Exact dimer ground states of a spin-(½, ½, 2, 2) chain with two dimers per cell

Each cell n ∈ ℤ has spins aₙ, bₙ, cₙ and dₙ of lengths ½, ½, 2 and 2 (ħ = 1), in that order. With Tₙ = aₙ + bₙ and Uₙ = cₙ + dₙ,

H = D + λV, D = Σₙ [0.5 Tₙ² + 0.5 Uₙ²], V = Σₙ [cₙ·Tₙ₊₁ + cₙ·Tₙ − dₙ·Tₙ].

Singlets on these dimers have energy 0. Bracket the range −λ₋ ≤ λ ≤ λ₊ in which no state is lower.

Bounds are rounded outwards (lower ones down, upper ones up), but values after ≈ are rounded to the nearest. Percentages come from the printed bounds.

If C is a spin, or a sum of spins, outside a dimer of total spin T, and has length at most ℓ, then −r T²/2 ≤ C·T ≤ ℓ T²/2, with r = 1 for ℓ = ½ and ℓ + 1 otherwise, the triplet being the worst case. H ≥ 0 as long as each dimer's term in D pays for its terms in λV.

For λ > 0, the terms of V, grouped by dimer, obey (cₙ₋₁ + cₙ)·Tₙ − dₙ·Tₙ ≥ −(5 + 2) Tₙ²/2, so λ₊ ≥ 1/7. H is also the sum of the translates of

0.375 T₁² + 0.125 T₂² + 0.5 U₁² + λ[c₁·T₂ + c₁·T₁ − d₁·T₁],

which on a₁…b₂ first turns negative at |λ| = 0.6093 for total spin 0, 0.2597 for 1, 0.2472 for 2 and 0.6198 for 3 (and no sooner for any other), so λ₊ ≥ 0.247.

Any state with ⟨λV⟩ < 0 wins once |λ| > ⟨D⟩/|⟨V⟩|. Trial states that gained little or nothing are left out. As a product state that repeats every cell, couple b₁ + d₁ (spin 5/2) with c₁ to total spin ½, pointing up, so that ⟨b₁·c₁⟩ = −7/5, ⟨c₁·d₁⟩ = −28/5, ⟨bᶻ₁⟩ = 7/30, ⟨dᶻ₁⟩ = 14/15 and ⟨cᶻ₁⟩ = −2/3; point a₁ up. Per cell this has ⟨D⟩ = 19/15 and ⟨V⟩ = −166/45, so λ₊ ≤ 57/166 ≈ 0.3434. The best state of a finite run, with singlets elsewhere, gives λ₊ ≤ 0.3357 on a₁…d₁ (total spin 1) and 0.2786 on c₁…d₂ (1). Matrix-product states of bond dimension χ give λ₊ ≤ 1.5421/5.8673 ≤ 0.2629 (χ = 4) and 1.4212/5.5778 ≤ 0.2548 (χ = 8). Sharing each term among its copies in a cluster, equally or optimally, gives these lower bounds on λ₊:

best cluster tried of each length | equal shares | optimized | short of 0.2548 by | time
a₁…b₂ | 0.210 | 0.2472 | 3.0% | 0.04 s
a₁…c₂ | 0.222 | 0.2472 | 3.0% | 0.1 s
a₁…d₂ | 0.209 | 0.2505 | 1.7% | 4 s

So 0.2505 ≤ λ₊ ≤ 0.2548. The lower bound comes from the row a₁…d₂, and the upper from the state with χ = 8, by separate certificates that are not printed.

For λ < 0, the terms of −V, grouped by dimer, obey dₙ·Tₙ − (cₙ₋₁ + cₙ)·Tₙ ≥ −(3 + 4) Tₙ²/2, so λ₋ ≥ 1/7. H is also the sum of the translates of

0.375 T₁² + 0.125 T₂² + 0.5 U₁² + λ[c₁·T₂ + c₁·T₁ − d₁·T₁],

which on a₁…b₂ first turns negative at |λ| = 0.7386 for total spin 0, 0.2746 for 1, 0.2511 for 2 and 0.5311 for 3 (and no sooner for any other), so λ₋ ≥ 0.251.

As a product state that repeats every cell, couple b₁ + c₁ (spin 5/2) with d₁ to total spin ½, pointing up, so that ⟨b₁·d₁⟩ = −7/5, ⟨c₁·d₁⟩ = −28/5, ⟨bᶻ₁⟩ = 7/30, ⟨cᶻ₁⟩ = 14/15 and ⟨dᶻ₁⟩ = −2/3; point a₁ up. Per cell this has ⟨D⟩ = 19/15 and ⟨V⟩ = 874/225, so λ₋ ≤ 15/46 ≈ 0.3261. Finite runs give λ₋ ≤ 0.2859 on c₁…d₂ (total spin 1). Matrix-product states give λ₋ ≤ 1.5472/5.7412 ≤ 0.2695 (χ = 4) and 1.4118/5.4684 ≤ 0.2582 (χ = 8). Clusters give these lower bounds on λ₋:

best cluster tried of each length | equal shares | optimized | short of 0.2582 by | time
a₁…b₂ | 0.210 | 0.2510 | 2.8% | 0.05 s
a₁…c₂ | 0.2483 | 0.2510 | 2.8% | 0.1 s
a₁…d₂ | 0.224 | 0.2540 | 1.6% | 5 s

So 0.254 ≤ λ₋ ≤ 0.2582. The lower bound comes from the row a₁…d₂, and the upper from the state with χ = 8, by separate certificates that are not printed.